8 repelling beads joined by 11 springs

Classical beads a to h move in three dimensions. Each of the springs ab, af, ag, bc, bh, cd, de, dh, ef, eg, gh has the energy r²/2, and each of the 28 pairs of beads adds 1/r, r being their distance. Springs can cross. Enclose the lowest energy E₀.

Bounds are rounded outwards (lower ones down, upper ones up), the best c down, and energies in other dimensions up. Gaps come from the printed bounds.

For any w > 0, 1/r ≥ m(w) − wr²/2 with m = (3/2)w^(1/3), and equality at w = 1/r³. Giving each pair a weight w leaves Σ m(w) plus a quadratic form in the positions, with the matrix Ω = L − L(w), where L is the springs' graph Laplacian and L(w) that of the weights. So Ω ⪰ 0 proves E₀ ≥ Σ m(w).

Equal weights. The degrees are 3, 3, 2, 3, 3, 2, 3, 3, and det(λ − L) = λ(λ − 2)²(λ − 4)²(λ³ − 10λ² + 28λ − 20). Its lowest nonzero root, 1.09679, must cover the eigenvalue 8w of L(w), so w = 0.137 (rounded down) and E₀ ≥ 21.65.

Paths. There are 11, 12, 5 pairs at graph distances D = 1, 2, 3. Try w = c/D³. By Cauchy–Schwarz a pair's r² is at most D times the sum of r² along a shortest path, so it loads each spring there by c/D², shared equally among such paths. The loads, divided by c, are
ab de: 1 + 3/4 + (9/5)/9 = 1.95
af bc cd ef gh: 1 + 2/4 + (7/5)/9 = 1.6556
ag bh dh eg: 1 + 2/4 + (11/10)/9 = 1.6222
Loads up to 1 keep Ω ⪰ 0, so c ≈ 0.5128. The unrounded c gives m ≈ 1.2006, 0.6003, 0.4002 and E₀ ≥ 22.41. Testing Ω directly allows c = 0.6467, for 24.21.

Free weights. E is convex in the Gram matrix of the beads, so its minimum in 7 dimensions is easy to find, and its unrounded distances give the best w, here rounded down.
pairs | D | r | w | m
ab de | 1 | 1.395 | 0.368 | 1.0749
af bc cd ef | 1 | 1.248 | 0.514 | 1.2016
ag bh dh eg | 1 | 1.197 | 0.582 | 1.2524
gh | 1 | 1.191 | 0.592 | 1.2595
ac bf ce df | 2 | 2.395 | 0.0727 | 0.6260
ae bd | 2 | 1.648 | 0.223 | 0.9096
ah bg dg eh | 2 | 1.759 | 0.183 | 0.8516
ch fg | 2 | 1.624 | 0.233 | 0.9230
ad be | 3 | 2.159 | 0.0993 | 0.6946
cf | 3 | 2.996 | 0.0371 | 0.5003
cg fh | 3 | 2.491 | 0.0646 | 0.6019
Ω has the diagonal 0.958, 0.958, 0.492, 0.958, 0.958, 0.492, 0.58, 0.58, and exact elimination finds only the positive pivots 0.958, 0.541, 0.132, 0.281, 0.01, 0.004, 0.008. So E₀ ≥ 25.894. Weights of 14 digits (<0.01 s) give 25.908317, and with the best of 150 descents in 3D,
25.908317 ≤ E₀ ≤ 25.908318.

Relative to the upper bound, the gap is 16% with equal weights, 14% with paths, 6.6% with the best c and under 0.0001% with free weights. The relaxed optimum spans 3 dimensions (numerically), with Σx² = 7.14, 2.71, 1.89 along its principal axes. The best energies found in 1D (33.0002) and in 2D (26.4644) obey the same bound.